He⁺ in a hard sphere with a trigonal field and a magnetic field

In atomic units and without spin, H = ½(p + A)² − 2/r + 0.5(x³ − 3xy²), with A = 2(−y, x, 0), in the continuum ball r < 2, with ψ = 0 at its wall. Enclose E, the lowest level with L_z ≡ 1 mod 3 and odd parity in z. Levels are counted within that sector.

Bounds are rounded outwards (lower ones and floors down, upper ones up). Gaps come from the printed numbers.

Split off U = 0.5(x³ − 3xy²) + 2(x² + y²), which is at least −4 in the ball. The rest, including 2L_z, separates, and local energies bound its first levels:
level | orbital (m) | at least | with U = −4
1 | 4f (−2) | 0.572 | −3.428
2 | 7i (−5) | 2.462 | −1.538
3 | 3d (1) | 4.485 | 0.485
4 | 6h (−2) | 5.547 | 1.547
5 | 10m (−8) | 6.932 | 2.932
6 | 5f (−2) | 7.689 | 3.689
7 | 5g (1) | 8.919 | 4.919

Try f = r²(2 − r)Y(2, 1), where Y(ℓ, m) are normalized spherical harmonics with Condon–Shortley signs.
  (x³ − 3xy²)Y(2, 1) = r³[−(2√7/21)Y(3, −2) − (4√231/231)Y(5, 4) + (2√77/231)Y(5, −2)], and ⟨r³⟩ = 168/55.
  (x² + y²)Y(2, 1) = r²[(4/7)Y(2, 1) − (2√6/21)Y(4, 1)], and ⟨r²⟩ = 112/55.
With ⟨½p²⟩ = 9/2 and ⟨1/r⟩ = 3/4, E ≤ 4.5 − 1.5 + 2 + 128/55 ≤ 7.328, and the variance is 14.94. Temple's bound E ≥ ⟨H⟩ − variance/(ρ − ⟨H⟩) needs a floor ρ under level 2 but above ⟨H⟩, and −1.538 is too low.

To raise it, replace U by sU − 4(1 − s), so that every level rises with s. A floor ρ for one level then stays valid at larger s. There, each negative root of (H − ρ)v = μ(H − ρ)²v in a basis gives a floor ρ + 1/μ for one of the levels below (Lehmann). With 225 polynomials, and each s chosen beforehand from their Ritz values:
s | floor used | new floors, from level 1 | seconds, given the matrices
0.15 | 4.919 for level 7 | −2.459, −0.389, 1.363, 2.514, 4.184, 4.607 | 0.02
0.4 | 4.184 for level 5 | −0.876, 1.501, 2.801, 4.103 | 0.01
0.6 | 4.103 for level 4 | 0.365, 2.989, 3.932 | 0.01
0.7 | 3.932 for level 3 | 0.979, 3.725 | 0.01
With ρ = 3.725 as the floor for level 2, the single function f still gives nothing. Two orthogonal functions, each normalized, do better:
function | row of H | row of H² | coefficient
r³(2 − r)Y(3, −2) | 4.577, 4.038 | 54.361, 140.351 | 10
r³(2 − r)(r − 3/2)Y(3, −2) | 4.038, 13.833 | 140.351, 483.040 | −3
That mixture has ⟨H⟩ ≈ 339.917/109 ≈ 3.119, ⟨H²⟩ ≈ 1362.4/109 ≈ 12.499 and variance 2.77, so −1.5 ≤ E ≤ 3.2.

Lehmann's lower bound is Temple's for the best mixture. Here it and Ritz's upper bound use polynomials in r, x, y and z that vanish at the wall, and Δ ≈ 3.10 is the distance to level 2.
degree | functions | Lehmann from 3.725 | Ritz | gap/Δ | seconds, given the matrices
3 | 1 | no bound | 7.328 | – | 0.003
4 | 3 | no bound | 4.513 | – | 0.003
5 | 6 | −0.8 | 3.1 | 1.3 | 0.003
6 | 11 | 2.09 | 2.89 | 0.26 | 0.003
7 | 18 | 2.53 | 2.83 | 0.097 | 0.004
9 | 39 | 2.775 | 2.798 | 0.0074 | 0.004
11 | 72 | 2.7941 | 2.7965 | 7.7e-4 | 0.006
13 | 120 | 2.796268 | 2.796365 | 3.1e-5 | 0.01
16 | 225 | 2.79636121 | 2.79636161 | 1.3e-7 | 0.03
The first floor, −1.538, is below E itself.

The best function has ⟨x³ − 3xy²⟩ ≈ −0.274 (f has 0) and ⟨x² + y²⟩ ≈ 1.07 (f has 1.16), and its largest weights are 0.9624 on Y(3, −2), 0.0182 on Y(5, −2), 0.0136 on Y(6, −5), 0.0053 on Y(2, 1) and 1.8e-4 on Y(4, 1) (uncertified).

Scaling the applied fields:
factor | steps in s | level 2's floor before | after | lower | upper
0.1 | 1 | 3.772 | 4.197 | 2.70346 | 2.70347
0.3 | 1 | 2.172 | 3.614 | 3.22926 | 3.22927
0.7 | 3 | 1.085 | 4.764 | 2.90423 | 2.90424
1 | 4 | −1.538 | 3.725 | 2.79636 | 2.79637
At factor 1.3 no bound was found.